Certified correlations of a spin-½ Heisenberg strip with four sites and one heptagon per cell

Each cell n ∈ ℤ has spins aₙ, bₙ, cₙ and dₙ of length ½ (ħ = 1), and

H = Σₙ [aₙ·bₙ + aₙ·dₙ + cₙ·aₙ₊₁ + bₙ·bₙ₊₁ + dₙ·cₙ₊₁].

Bound the mean of O = dₙ·aₙ₊₁, averaged over n, in every ground state, and then other correlations.

Bounds, including those on probabilities, are rounded outwards (lower ones down, upper ones up). Widths and probabilities come from the printed bounds.

The spectrum of O runs from −0.75 to 0.25. A matrix-product state of bond dimension χ = 48 has energy at most U = −1.8662 per cell. A ground state of H is a trial state for H + tΣₙO, so if that operator's energy is at least L(t), then t⟨O⟩ ≥ L(t) − U.

For t = 2, that operator is the sum of the translates of

K = 0.5 a₂·b₂ + 0.5 a₃·b₃ + a₂·d₂ + c₂·a₃ + b₂·b₃ + d₁·c₂ + d₁·a₂ + d₂·a₃.

The cluster also holds c₃, which this operator leaves free but the sectors count. The lowest sectors of K begin at −2.688 for total spin 0, −2.688 for 1 and −1.820 for 2. So ⟨O⟩ ≥ (−2.688 + 1.8662)/2 ≥ −0.411.

Averaged over translations, any state's density matrix on the consecutive sites a₁, b₁, c₁, d₁, a₂, b₂, c₂, d₂, a₃, b₃, c₃ (written a₁…c₃) has equal marginals on its first and last seven spins. Minimizing the energy over all such matrices, at round values of t picked with hindsight from the optimization below, gives:

t | L(t) | ⟨O⟩
−5 | −2.745 | ≤ 0.176
−2 | −2.192 | ≤ 0.163
−1 | −2.083 | ≤ 0.217
0.5 | −2.050 | ≥ −0.368
1 | −2.082 | ≥ −0.216
2 | −2.440 | ≥ −0.287

With t optimized for each side, and shown rounded, the interval closes as follows. Each row rests on separate certificates, which are not printed. Widths are fractions of the operator's spectral range.

best cluster tried of each length, by L(0) | L(0) | best t (lower, upper) | ⟨O⟩ | width | time
a₁…c₂ | −2.525 | 1.95, −11.4 | −0.403 to 0.238 | 64% | 0.1 s
d₁…c₃ | −2.392 | 1.844, −8.8 | −0.390 to 0.232 | 62% | 0.2 s
b₁…b₃ | −2.178 | 1.73, −4.68 | −0.275 to 0.201 | 48% | 0.2 s
a₁…b₃ | −2.048 | 1.4, −2.76 | −0.216 to 0.173 | 39% | 0.6 s
a₁…c₃ | −2.043 | 1.334, −2.54 | −0.197 to 0.160 | 36% | 2 s

Without any U, a₁…c₃ allows −0.75 to 0.25; with U = −1.079 (χ = 1), −0.660 to 0.25; with U = −1.372 (χ = 2), −0.532 to 0.25; with U = −1.677 (χ = 4), −0.333 to 0.214; with U = −1.797 (χ = 8), −0.248 to 0.184.

The same method bounds other means. The last two columns, from the density matrix that gives L(0) and from the trial state, are uncertified.

operator | spectral range | proved on a₁…c₃ | width | at L(0) | trial state
aₙ·bₙ | 1 | −0.607 to 0.085 | 69% | −0.107 | −0.290
aₙ·dₙ | 1 | −0.627 to −0.148 | 48% | −0.488 | −0.371
cₙ·aₙ₊₁ | 1 | −0.628 to −0.156 | 47% | −0.486 | −0.371
bₙ·bₙ₊₁ | 1 | −0.501 to −0.119 | 38% | −0.472 | −0.342
dₙ·cₙ₊₁ | 1 | −0.673 to −0.266 | 41% | −0.490 | −0.492
bₙ·cₙ | 1 | −0.262 to 0.153 | 42% | −0.023 | −0.021
cₙ·dₙ | 1 | −0.225 to 0.155 | 38% | −0.003 | 0.006
dₙ·aₙ₊₁ | 1 | −0.197 to 0.160 | 36% | 0.003 | 0.003
bₙ·dₙ | 1 | −0.157 to 0.231 | 39% | 0.071 | 0.105

These averages over n have consequences. The spins dₙ and cₙ₊₁ are entangled for at least some n, as −0.266 < −0.25, the limit for separable states, and form a singlet with mean probability 51.6 to 92.3%. The signs of ⟨aₙ·bₙ⟩, ⟨bₙ·cₙ⟩, ⟨cₙ·dₙ⟩, ⟨dₙ·aₙ₊₁⟩ and ⟨bₙ·dₙ⟩ stay open.